Bounds on the magnetization of the periodic Anderson model on the chain at n = 7/4

Spin-½ electrons move on an infinite one-dimensional lattice. Each site i also has a second orbital, labelled i′. The bonds are j–(j+1). Each site has two bonds.

  H = −Σ_bonds t T_ij + Σ_sites [U₂ d_i′ − v T_ii′],

with T_ij = Σ_σ (c†_iσ c_jσ + h.c.), n_i = n_i↑ + n_i↓ and d_i = n_i↑ n_i↓. Here t = 1, U₂ = 6 and v = 1.5. There are n = 7/4 electrons per site. Let m be twice the total Sᶻ per site, and e(m) the lowest energy per site at that m. How large can m be in a ground state, with and without a field term −b m?

Bounds are rounded outwards (lower ones down, upper ones up), and the lines' intercepts down; a tiny safety margin can shift even round values. Percentages come from the printed numbers, and the percentage of saturation is rounded up.

Lower bounds come from Anderson's argument. In a symmetry-averaged state equivalent terms have equal means, so one cell of H − μ Σ (n_i + n_i′) − 2bSᶻ has the same mean as any cluster operator h with the same total coefficient for each type of term. That mean is at least the lowest level of h over all particle numbers. The coefficients are optimized on the sites 0 1, and then on 0 1 2, there with T_ij and S_i·S_j allowed on further pairs (S_i the spin at i), in 0.9 s a point. Upper bounds are from matrix-product states of bond dimension up to 56. The gap between the two is given relative to the energy 0.536 that the lowest trial state gains over uncorrelated sites, filled at random so as to minimize just the on-site terms. These have energy −2.179.

At m = 1/4, with sites numbered from 1 as listed, the coefficients on two sites, at μ = 0.17 and b = 0, round to
  h = −1.5(T_11′ + T_22′)/2 − T_12 + 6(d_1′ + d_2′)/2 − 0.17(n_1 + n_2)/2 − 0.17(n_1′ + n_2′)/2.
With 0, 1, 2, … electrons the lowest levels are about 0.00, −1.49, −2.94, −3.319, −3.319, −2.40, −0.91, 2.15, 5.32. The proved minimum gives e ≥ −3.3188 + 0.17 × 1.75 ≥ −3.022.

At m = 3/2, the coefficients on two sites, at μ = 0.241 and b = 2.562, round to
  h = −1.5(T_11′ + T_22′)/2 − T_12 + 6(d_1′ + d_2′)/2 − 0.241(n_1 + n_2)/2 − 0.241(n_1′ + n_2′)/2 − 5.124(Sᶻ_1 + Sᶻ_2)/2 − 5.124(Sᶻ_1′ + Sᶻ_2′)/2.
The levels are about 0.00, −2.80, −4.61, −5.606, −5.606, −5.582, −3.67, 0.63, 5.04. The proved minimum gives e ≥ −5.6061 + 0.241 × 1.75 + 2.562 × 1.5 ≥ −1.342.

The table's other lower bounds, including all those on 3 sites, come from separate certificates that are not shown. Unless stated otherwise, what follows uses the better lower bound in each row. Full polarization is m = 7/4. Each certificate holds at every m, as a line of slope b below e(m).
m | lower bound, 2 sites | lower bound, 3 sites | upper bound | gap | the better bound's line
0 | −3.022 | −2.784 | −2.715 | 13% | −2.784
1/4 | −3.022 | −2.784 | −2.714 | 13% | −2.786 + 0.005m
3/4 | −2.813 | −2.460 | −2.331 | 24% | −3.174 + 0.952m
1 | −2.398 | −2.191 | −2.054 | 26% | −3.399 + 1.208m
5/4 | −1.982 | −1.770 | −1.684 | 16% | −4.12 + 1.88m
3/2 | −1.342 | −1.291 | −1.215 | 14% | −4.219 + 1.952m
7/4 | −0.701 | −0.701 | −0.662 | 7.3% | –
At full polarization any large enough b will do, so no line is listed.

Without a field, no line may lie above a trial energy at the ground state's m. Here the state with m = 0 reaches −2.715, so m ≤ (−2.715 + 3.174)/0.952 ≤ 0.49. That is 28% of saturation at most. By convexity and spin reversal e(0) is the minimum, so full polarization costs at least −0.701 + 2.715 = 2.014 and at most −0.662 + 2.784 = 2.122 per site. To beat the state with m = 3/2, saturation needs b ≥ (−0.701 + 1.215)/0.25 ≥ 2.056.

In a field, m minimizes e − bm. A line a + sm and a trial value Φ of e − bm then require a + (s − b)m ≤ Φ.
  At b = 0.4 the state with m = 1/4 reaches −2.814, so m ≥ (−2.814 + 2.784)/(0 − 0.4) ≥ 0.07 and m ≤ (−2.814 + 3.174)/(0.952 − 0.4) ≤ 0.66.
  At b = 0.8 the state with m = 3/4 reaches −2.931, so m ≥ (−2.931 + 2.784)/(0 − 0.8) ≥ 0.18 and m ≤ (−2.931 + 4.120)/(1.88 − 0.8) ≤ 1.11.
  At b = 1.2 the state with m = 1 reaches −3.254, so m ≥ (−3.254 + 2.784)/(0 − 1.2) ≥ 0.39 and m ≤ (−3.254 + 4.120)/(1.88 − 1.2) ≤ 1.28.
  At b = 1.6 the state with m = 5/4 reaches −3.684, so m ≥ (−3.684 + 3.174)/(0.952 − 1.6) ≥ 0.78 and m ≤ (−3.684 + 4.219)/(1.952 − 1.6) ≤ 1.52.

Convexity also brackets the field that holds a given m between chords (lower limits under 0.01 are left out):
  m = 1/4: b ≤ (−2.331 + 2.784)/0.5 ≤ 0.91
  m = 3/4: b ≥ (−2.460 + 2.714)/0.5 ≥ 0.50 and b ≤ (−1.684 + 2.460)/0.5 ≤ 1.56
  m = 1: b ≥ (−2.191 + 2.714)/0.75 ≥ 0.69 and b ≤ (−1.215 + 2.191)/0.5 ≤ 1.96
  m = 5/4: b ≥ (−1.770 + 2.054)/0.25 ≥ 1.13 and b ≤ (−0.662 + 1.770)/0.5 ≤ 2.22
  m = 3/2: b ≥ (−1.291 + 1.684)/0.25 ≥ 1.57 and b ≤ (−0.662 + 1.291)/0.25 ≤ 2.52